Weighted clusters for the spin-1/2 XY model on the rhombus-decorated body-centred cubic lattice, Δ = 0

Spins 1/2 sit on the infinite body-centred cubic lattice with every bond replaced by two paths of two bonds. Its 3D cell has nine sites (A, B1 to B8), and B1(0,0,−1) is B1 shifted by (0,0,−1) cells. Each cell's 16 bonds are equivalent, with J = 1: A–B1, A–B1(0,0,−1), A–B2, A–B2(0,0,−1), A–B3, A–B3(1,0,0), A–B4, A–B4(−1,−1,−1), A–B5, A–B5(0,−1,0), A–B6, A–B6(0,−1,0), A–B7, A–B7(1,0,0), A–B8, A–B8(1,1,1).
H = Σ J (SˣᵢSˣⱼ + SʸᵢSʸⱼ + Δ SᶻᵢSᶻⱼ) counts each bond once, with Δ = 0 and ħ = 1. Bound the ground-state energy per site, e.

Bounds are rounded outwards (lower ones down, upper ones up). Gaps and percentages come from the printed numbers.

Let t be the mean of ⟨SˣSˣ + SʸSʸ⟩ over the bonds and z that of ⟨SᶻSᶻ⟩ over the bonds. Then e = (16/9)t. One bond splits by its total Sᶻ, with levels −0.5, 0.5, 0. Term by term, e ≥ −(16/9) × 0.5 > −0.8889.

Any state bounds e from above. These repeat a unit along the given cell vectors, perhaps with commuting or disjoint gates on top, so that interval arithmetic can evaluate them on the infinite lattice.
optimized unit | repeated by | e ≤
nine unentangled spins | (1,0,0) (0,1,0) (0,0,1) | −0.4444
nine spins with 16 commuting gates exp(−iθSᶻSᶻ), one a bond, in local axes | (1,0,0) (0,1,0) (0,0,1) | −0.4584
one 14-site and one 13-site cluster | (1,1,3) (1,0,0) (0,1,0) | −0.4524
one 14-site and one 13-site cluster joined by three 4-site gates | (1,1,3) (1,0,0) (0,1,0) | −0.4552

For Anderson's cluster bound, spread one cell's total couplings, 16 for t and 0 for z, over the matching terms in a cluster, to make an operator W. Averaged over its symmetry copies, ⟨W⟩ = 9e in the ground state, so e ≥ λ/9 for its lowest eigenvalue λ. The weights can be tuned, and other terms added with weights that cancel over equivalent places, since neither changes that average. These are six of 50 clusters tried with tuned weights, each the best trade-off of bound and simplicity in its size range, except III, picked as a weaker contrast:
I, A with four of its 16 neighbours: A, B1(0,0,−1), B3, B4, B5(0,−1,0)
II, A with six of its 16 neighbours: A, B3, B4, B5(0,−1,0), B6, B8, B7(1,0,0)
III, a square with four of its 28 neighbours: A, B1, A(0,0,1), B2, B1(0,0,1), B1(0,0,−1), B2(0,0,1), B2(0,0,−1)
IV, A with eight of its 16 neighbours: A, B1(0,0,−1), B1, B3, B4, B5(0,−1,0), B5, B3(1,0,0), B4(−1,−1,−1)
V, A with eleven of its 16 neighbours: A, B1(0,0,−1), B1, B3, B4, B5(0,−1,0), B5, B3(1,0,0), B4(−1,−1,−1), B6, B8, B7(1,0,0)
VI, a bond with twelve of its 16 neighbours: A, B1, B2, A(0,0,1), B1(0,0,−1), B3, B4, B5(0,−1,0), B5, B3(1,0,0), B4(−1,−1,−1), B7, B6(0,−1,0), B8(1,1,1)

The table has certified lower bounds on e, with the number of free weights in brackets. The gap is from a row's best bound to the best trial state's energy, relative to that energy's magnitude, 0.4584.
cluster | sites | bonds | equal weights | tuned weights | added pair terms | added four-site terms | gap | seconds
I | 5 | 4 | −0.5444 | none free | none free | none free | 19% | <0.1
II | 7 | 6 | −0.5133 | none free | none free | none free | 12% | <0.1
III | 8 | 8 | −0.5346 | −0.5311 (2) | −0.5308 (4) | −0.5307 (15) | 16% | 0.6
IV | 9 | 8 | −0.4970 | none free | none free | none free | 8.4% | 0.3
V | 12 | 11 | −0.4849 | −0.4849 (8) | −0.4849 (26) | not run | 5.8% | 0.5
VI | 14 | 14 | −0.4924 | −0.4801 (14) | −0.4801 (44) | not run | 4.7% | 6
On VI, tuned weights close 36% of the gap from −0.4924 and added pair terms none. The 7 sites of II beat the 8 of III by 0.0174.

Number the sites of VI from 1 to 14. Each row's terms share its weight evenly.
for | terms | equal weight | mean in a ground state of that W | tuned weight
t | 1–2 | 8/7 | −0.243 | 1.3
t | 1–3 | 8/7 | −0.243 | 1.3
t | 1–5 | 8/7 | −0.271 | 1.2
t | 1–6, 1–7, 1–8 | 24/7 | −0.271 | 3.7
t | 1–9, 1–10, 1–11 | 24/7 | −0.271 | 3.7
t | 1–12, 1–13, 1–14 | 24/7 | −0.271 | 3.7
t | 2–4 | 8/7 | −0.339 | 0.5
t | 3–4 | 8/7 | −0.339 | 0.6
z | 1–2 | 0 | −0.018 | 0.1
z | 1–3 | 0 | −0.018 | 0.1
z | 1–5 | 0 | −0.021 | 0.1
z | 1–6, 1–7, 1–8 | 0 | −0.021 | 0.3
z | 1–9, 1–10, 1–11 | 0 | −0.021 | 0.3
z | 1–12, 1–13, 1–14 | 0 | −0.021 | 0.3
z | 2–4 | 0 | −0.103 | −0.6
z | 3–4 | 0 | −0.103 | −0.6
Equal weights let t be −0.339 on 3–4 but −0.243 on the equivalent 1–3. Tuning gives these two terms the weights 0.60 and 1.3, and both means become −0.270 in a mixture of the tuned W's lowest states. For total Sᶻ = 0, 1, 2, 3, 4, W's lowest levels are −4.3212, −4.2871, −4.1786, −3.9806, −3.6696, and no other sector goes below the least of them. With these rounded weights, interval Cholesky factorization proves W ≥ −4.3213, so e ≥ −0.4802. The table's −0.4801 comes from a separate certificate, with the weights tuned to seven decimals.

The best lower bound is the table's entry for VI with tuned weights, whose certificate isn't printed. So −0.4801 ≤ e ≤ −0.4584, which is 0.0140 to 0.0357 below the unentangled state's −0.4444. Quantum Monte Carlo on 576 sites at temperature 1/40 gives an uncertified −0.4609 ± 0.0001, 88% of the way from the lower bound to the upper.
uncertified mean | optimum of cluster VI | best trial state | difference × coefficient in e
t | −0.2700 | −0.2579 | 0.0215
z | −0.0208 | −0.0155 | 0.0000
The last column adds up to 0.0215, which differs from cluster VI's gap of 0.0217 owing to rounding.

Retuning cluster V, without added terms, at other values of Δ gives these bounds, beside its uncertified means:
Δ | e ≥ | t | z
−0.6 | −0.4607 | −0.27 | −0.02
−0.4 | −0.4687 | −0.27 | −0.02
−0.2 | −0.4768 | −0.27 | −0.02
0.2 | −0.4930 | −0.27 | −0.02
0.4 | −0.5011 | −0.27 | −0.02
0.8 | −0.5172 | −0.27 | −0.02
Used as a trial state at another Δ, the original ground state has energy e + ((16/9)z)(Δ), which can't be below that row's bound. Since e ≤ −0.4584, Δ = 0.8 gives z ≥ (−0.5172 + 0.4584)/(64/45) ≥ −0.042 and Δ = −0.6 gives z ≤ (−0.4607 + 0.4584)/(−16/15) ≤ 0.003.